Is there a gap in a chain of 4 species with biased exchange?

Each site of an infinite chain has the states |0⟩, |1⟩, |2⟩, |3⟩, and H = Σhᵢ, where hᵢ acts on 2 consecutive sites as P₁ + 3P₂ + P₃ + 3P₄ + P₅ + 2P₆, with orthogonal projectors on
P₁: |01⟩ − 4|10⟩
P₂: |02⟩ − 4|20⟩
P₃: 2|03⟩ − 3|30⟩
P₄: |12⟩ − 3|21⟩
P₅: |13⟩ − 2|31⟩
P₆: 2|23⟩ − 3|32⟩
Bound Δ, the infimum of the positive spectrum over all finite defects and domain walls between zero-energy states.

All bounds are rounded outwards (lower ones down, upper ones up). The percentage width comes from the printed bounds, as does the factor after “at least”, which is rounded down.

The moves conserve the counts N(1), N(2) and N(3). Up to period 3, the repeating patterns on which no term acts are 0, 1, 2 and 3.

Upper bounds. H maps a finite defect in such patterns only to other shapes and positions of it, and any positive level among these is at least Δ (z is the Bloch phase per step, tried at ±1). A search of hundreds of defects for low levels gave these examples:
- …000 2 000… only hops, in steps of 1. On it 17H = 51 − 12z − 12z⁻¹. At z = 1 this is 27/17.
- …000 1 000… only hops, in steps of 1. On it 17H = 17 − 4z − 4z⁻¹. At z = 1 this is 9/17.
- …000 3 000… only hops, in steps of 1. On it 13H = 13 − 6z − 6z⁻¹. At z = 1 this is 1/13.

On 3 sites, h₁+h₂ splits the strings on which it acts into connected classes. Those with the lowest nonzero levels are:
001 010 100 (and 1 more with this spectrum): [[1,−4,0], [−4,17,−4], [0,−4,16]]/17, eigenvalues 0, 13/17, 21/17
003 030 300 (and 1 more with this spectrum): [[4,−6,0], [−6,13,−6], [0,−6,9]]/13, eigenvalues 0, 7/13, 19/13
013 031 103 130 301 310: [[286,−442,−260,0,0,0], [−442,1224,0,0,−510,0], [−260,0,1380,−510,0,0], [0,0,−510,986,0,−442], [0,−510,0,0,830,−260], [0,0,0,−442,−260,1924]]/1105, characteristic polynomial x(x − 2)(221x² − 442x + 168)², eigenvalues 0, 0.510 (×2), 1.49 (×2), 2
023 032 203 230 302 320: [[175,−204,−156,0,0,0], [−204,374,0,0,−102,0], [−156,0,692,−102,0,0], [0,0,−102,289,0,−204], [0,−102,0,0,192,−156], [0,0,0,−204,−156,930]]/221, eigenvalues 0, 0.665, 1.01, 2.28, 3.43, …
113 131 311 (and 1 more with this spectrum): [[1,−2,0], [−2,5,−2], [0,−2,4]]/5, eigenvalues 0, 3/5, 7/5
123 132 213 231 312 321: [[119,−120,−117,0,0,0], [−120,206,0,0,−52,0], [−117,0,377,−52,0,0], [0,0,−52,184,0,−120], [0,−52,0,0,143,−117], [0,0,0,−120,−117,531]]/130, eigenvalues 0, 0.734, 1.16, 2.15, 3.36, …

A short certificate, checked exactly, is M = {h₁,h₂} + ΣᵢΣ_P aᵢ(P) g(P) Pᵢ ≥ 0, where h = Σg(P) P:
projector | g | a₁, a₂ | g − Σa
P₁ | 1 | 0.6, 0.35 | 0.05
P₂, P₄ | 3 | 1.4, 1.55 | 0.05
P₃ | 1 | 0.45, 0.5 | 0.05
P₅ | 1 | 0.4, 0.55 | 0.05
P₆ | 2 | 1, 0.95 | 0.05
The anticommutators have total weight 1 at distance 1, as in H², and farther terms commute and have products ≥ 0. So the translates of M add up to at most H² − 0.05H, and Δ ≥ 0.05.

Lower bounds. Let εₘ be the least nonzero level of m consecutive terms with open ends. Terms more than 1 apart commute, so their products are ≥ 0, and ‖h‖ ≤ 3. Squaring the block and adding its translates, as Knabe did, then gives Δ ≥ (mεₘ − 3)/(m − 1), which no length below makes positive. More flexibly, a semidefinite program makes Σᵢⱼhᵢhⱼ/(m − |i − j|) − γΣhᵢ/m + Y⊗1 − 1⊗Y ≥ 0 on the block, where Y acts on the excited states of m − 1 terms, within each class of strings that they connect. Over all translates Y cancels and only distant products are missing, so H² ≥ γH and Δ ≥ γ.
m | largest matrix | εₘ ≥ | in the class of | unknowns in Y | γ | seconds
2 | 6 | 0.5102 | 013 | 6 | 0.0571 | 0.07
3 | 24 | 0.3232 | 0133 | 96 | 0.0769230 | 0.2
4 | 60 | 0.2352 | 01333 | – | not run | 0.07
5 | 180 | 0.1874 | 013333 | – | not run | 0.3

What mattered at m = 3. Each version of that inequality is limited by a worst block state (uncertified), whose products at distance 0, 1, … add up to about the best γ, in units of its energy. With Y = 0 it has 18, 50, 32% of its energy on successive terms, whereas Y forces equal shares.
version | % of its energy in the leading parts of h | products by distance | γ
Y = 0 | P₃: 49, P₂: 29, P₆: 22 | 1.792, −1.826, 0.002 | none
no products beyond distance 1 | P₃: 100 | 1.0000, −0.9231 | 0.0769230
full | P₃: 100 | 1.0000, −0.9231, ≈0 | 0.0769230

So 0.0769230 ≤ Δ ≤ 1/13, a width of under 0.001% of the upper bound. The level ε₅ exceeds Δ by a factor of at least 2.4.